Three proposed lower bounds for 6 electrons (4 up, 2 down) in a 3D trap

In the 3D continuum and in oscillator units, 6 electrons (4 up, 2 down) have H = Σ (pᵢ² + rᵢ²)/2 + Σ 12/rᵢⱼ, with 15 pairs. E is the lowest energy.
Test these claims.
(a) Use 1/r ≥ 3/(2·4.3) − r²/(2·4.3³) and Σ rᵢⱼ² ≤ 6Σ rᵢ², then fill the softened oscillator: E ≥ 13·√(1 − 72/4.3³) + 270/4.3.
(b) The ground state without repulsion, at 13, has a mean rᵢⱼ² of 4.6. By Jensen's inequality E ≥ 13 + 180/√4.6.
(c) Use 1/r ≥ 3/(2·4.3) − r²/(2·4.3³). An antisymmetric state of 6 fermions needs 7 quanta, so E ≥ 3/2 + (29/2)·√(1 − 72/4.3³) + 270/4.3.

Final and intermediate bounds are rounded outwards (lower ones down, upper ones up) unless marked otherwise, with their coefficients rounded in the safe direction. Gaps come from the printed bounds.

1. A determinant. Fill the unit oscillator's orbitals, labelled by Cartesian quanta: (0,0,0) (1,0,0) (0,1,0) (0,0,1) for spin up; (0,0,0) (0,1,0) for spin down. The pair distribution follows from the form factors ⟨a|e^(ik·r)|b⟩, quoted without e^(−x/2), where x = k²/2. Each mode contributes the Laguerre polynomial Lₙ(y) on the diagonal, and the squared modulus (m!/n!)y^(n−m)[Lₘ^(n−m)(y)]² between m < n quanta, with y half the square of that component of k. The squared form factors between different orbitals average to x/3 for (0,0,0)(1,0,0), (0,0,0)(0,1,0), (0,0,0)(0,0,1); x²/15 for (1,0,0)(0,1,0), (1,0,0)(0,0,1), (0,1,0)(0,0,1).
Averaged over directions, the square of the diagonal form factors' sum is 36 − 16x + 28x²/15.
Exchange removes the sum of all squared moduli, 4 + x² (spin up) and 2 + x²/5 (spin down).
Halving the rest, Σ⟨e^(ik·rᵢⱼ)⟩ = (15 − 8x + x²/3)e^(−x). By Fourier transformation, xʲe^(−x) adds to ⟨rˢ⟩ the Gaussian's value times (−s/2)(1 − s/2)…(j − 1 − s/2).
In Σ⟨1/rᵢⱼ⟩ the powers of x count as 1, 1/2, 3/4 times √(2/π), which gives (15 − 4 + 1/4)·√(2/π) ≤ 8.9763.
No particle can lose a quantum, so the centre of mass is in its ground state, and the relative motion has the oscillator energy 4 + 15/2 = 23/2, half of it kinetic.

2. The upper bound. Stretching only the relative coordinates by t gives ⟨H⟩ ≤ 3/2 + 23/(4t²) + 23t²/4 + 107.72/t. At t = 2.1, E ≤ 79.5.

3. A bound that holds. 1/r is convex in r², so 1/r ≥ 3/(2d) − r²/(2d³) for any d > 0, which leaves a solvable oscillator. The sum of rᵢⱼ² is the particle number times the sum of squared distances from the centre of mass, so only the relative modes soften, to a frequency Ω. Here Ω² = 1 − 72/d³ and the constant is 270/d. Filling shells, the relative modes give at least (23/2)Ω. At and near the optimized d:
d = 4.3: Ω = √(1 − 72/4.3³) ≥ 0.3072 and E ≥ 3/2 + (23/2)·0.3072 + 270/4.3 ≥ 67.8
d = 5.3: Ω = √(1 − 72/5.3³) ≥ 0.7185 and E ≥ 3/2 + (23/2)·0.7185 + 270/5.3 ≥ 60.7

4. The claims.
(a) comes to 66.7 (rounded down), and is sound. It softens the centre of mass too, which step 3 avoids.
(b) comes to 96.9 (rounded down), and is false: the trial state lies at least 17.4 below it. Jensen's inequality needs the mean rᵢⱼ² of the interacting state, which is free to expand.
(c) comes to about 68.7, which the bounds here don't decide. The argument fails. The spatial function is antisymmetric only within the 4 up and the 2 down, which needs four quanta.

Result: 67.8 ≤ E ≤ 79.5. Relative to the trial energy's rise above the free level, 79.5 − 13 = 66.5, the gaps are 17.6% (tangent) and 19.2% (claim (a)).